Rabi-coupled bosons on the Shastry–Sutherland lattice at filling 1

Each site of the infinite Shastry–Sutherland lattice (a square lattice with orthogonal diagonals in every second square) holds any number of bosons a and b, with n = n_a + n_b. A site has 4 square bonds and 1 diagonal bond.
H = −Σ_square K_ij − Σ_diagonal K_ij + Σ u_i, with K_ij = a_i†a_j + b_i†b_j + h.c. and u = 6n_a(n_a − 1) + 6n_b(n_b − 1) + 6n_a n_b − 4(a†b + b†a).
Bound e, the lowest energy per site at mean density ⟨n⟩ = 1.

Bounds and percentage ranges are rounded outwards (lower ends down, upper ends up). Gaps and other percentages come from the printed numbers.

Anderson's bound writes H as a sum of overlapping cluster Hamiltonians h, each at least its lowest level. A chemical potential handles the density: replacing u by v = u + 1.4n shifts e by 1.4. Each h conserves N = Σ n, so small N can be diagonalized (levels at or near the minimum are rounded down, to certified floors). For the tail of large N, h is bounded by a sum of one-site floors, since ±K_ij ≤ n_i + n_j, and minimizing over the composition, with a†b + b†a ≤ n, gives u ≥ (9/2)n² − 10n.
A square bond has h = −K₁₂ + 0.2(v₁ + v₂). On |b, b⟩, |a, b⟩, |a, a⟩, |b², 0⟩, |ab, 0⟩, |a², 0⟩ (symmetrized) it is [0.56, −0.8√2, 0, −2, 0, 0; −0.8√2, 0.56, −0.8√2, 0, −2, 0; 0, −0.8√2, 0.56, 0, 0, −2; −2, 0, 0, 2.96, −0.8√2, 0; 0, −2, 0, −0.8√2, 1.76, −0.8√2; 0, 0, −2, 0, −0.8√2, 2.96]. For N = 0…4 the lowest levels are 0, −1.52, −2.353, −2.333, −1.477. For whole n the floor is 0.9n² − 2.72n ≥ 2n − 6.06 on each end, so h ≥ 2N − 12.12, which is at least −2.12 from N = 5 on.
A diagonal bond has the same h as a square bond.
So e ≥ −1.4 + 2 × (−2.353) + 1/2 × (−2.353) ≥ −7.283.

Trial states bound e from above. The best Gutzwiller product of one-site states that was found has probabilities P(0), P(1), … ≈ 0.213, 0.589, 0.184, 0.014, <0.001, … with |⟨a⟩| = 0.64 and |⟨b⟩| = 0.64. From its unrounded amplitudes, on-site energy −2.0426 and hopping −4.1309 give e ≤ −6.173. Products of clusters of 2 sites, holding all the diagonal bonds, give −6.189. Those of 3 sites, holding 1/3 of the square bonds and 2/3 of the diagonal bonds, give −6.211.

In the table, a cluster's bonds first have equal weights within a class, each with its share of its ends. Then each u, n and bond gets its own weight. The chemical potential is optimized for every entry. Sectors up to the listed N (lower for a row's smaller clusters) are certified one by one, on symmetric states, which hold the lowest level by Perron–Frobenius. Gaps from the reweighted bounds to −6.211 are relative to T = 4.14, the size of the hopping energy in the cluster product.
clusters | sites | N ≤ | states in the largest sector | e ≥ (equal) | e ≥ (reweighted) | gap | seconds
bonds | 2, 2 | 18 | 670 | −7.283 | −7.283 | 26% | 0.8
pairs of adjacent bonds of one class + diagonal bonds | 3, 2 | 8 | 671 | −6.974 | −6.948 | 18% | 0.3
triangles | 3 | 8 | 671 | −6.873 | −6.870 | 16% | 0.2
4-rings + diagonal bonds | 4, 2 | 10 | 2718 | −6.832 | −6.823 | 15% | 0.4
two triangles on one bond | 4 | 10 | 5408 | −6.691 | −6.687 | 11% | 0.8

For the two triangles on one bond, leaving the weights of n or of u unoptimized gives −6.687 or −6.691. With all weights free, also making equivalent sites agree on every P(n) up to n = 4 adds nothing visible. At the reweighted optimum (−6.687) the 4-site cluster has N = 4, and P(n) ≈ 0.185, 0.638, 0.170, 0.007, <0.001, … on a site of degree 3, against 0.210, 0.594, 0.183, 0.013, <0.001, … in the cluster product. Thus −6.687 ≤ e ≤ −6.211, and the Gutzwiller bound is too high by 0.91% to 13% of T.

With the hopping scaled by s, using reweighted two triangles on one bond:
s | e ≥ | Gutzwiller e ≤
1/4 | −4.165 | −4.000
1/2 | −4.748 | −4.353
3/4 | −5.645 | −5.185
5/4 | −7.796 | −7.236
3/2 | −8.943 | −8.343
2 | −11.300 | −10.635
As e is concave in s, the true hopping energy at s = 1 is at least (−11.3 + 6.211)/1 = −5.089 and at most (−6.211 + 4.748)/0.5 = −2.926.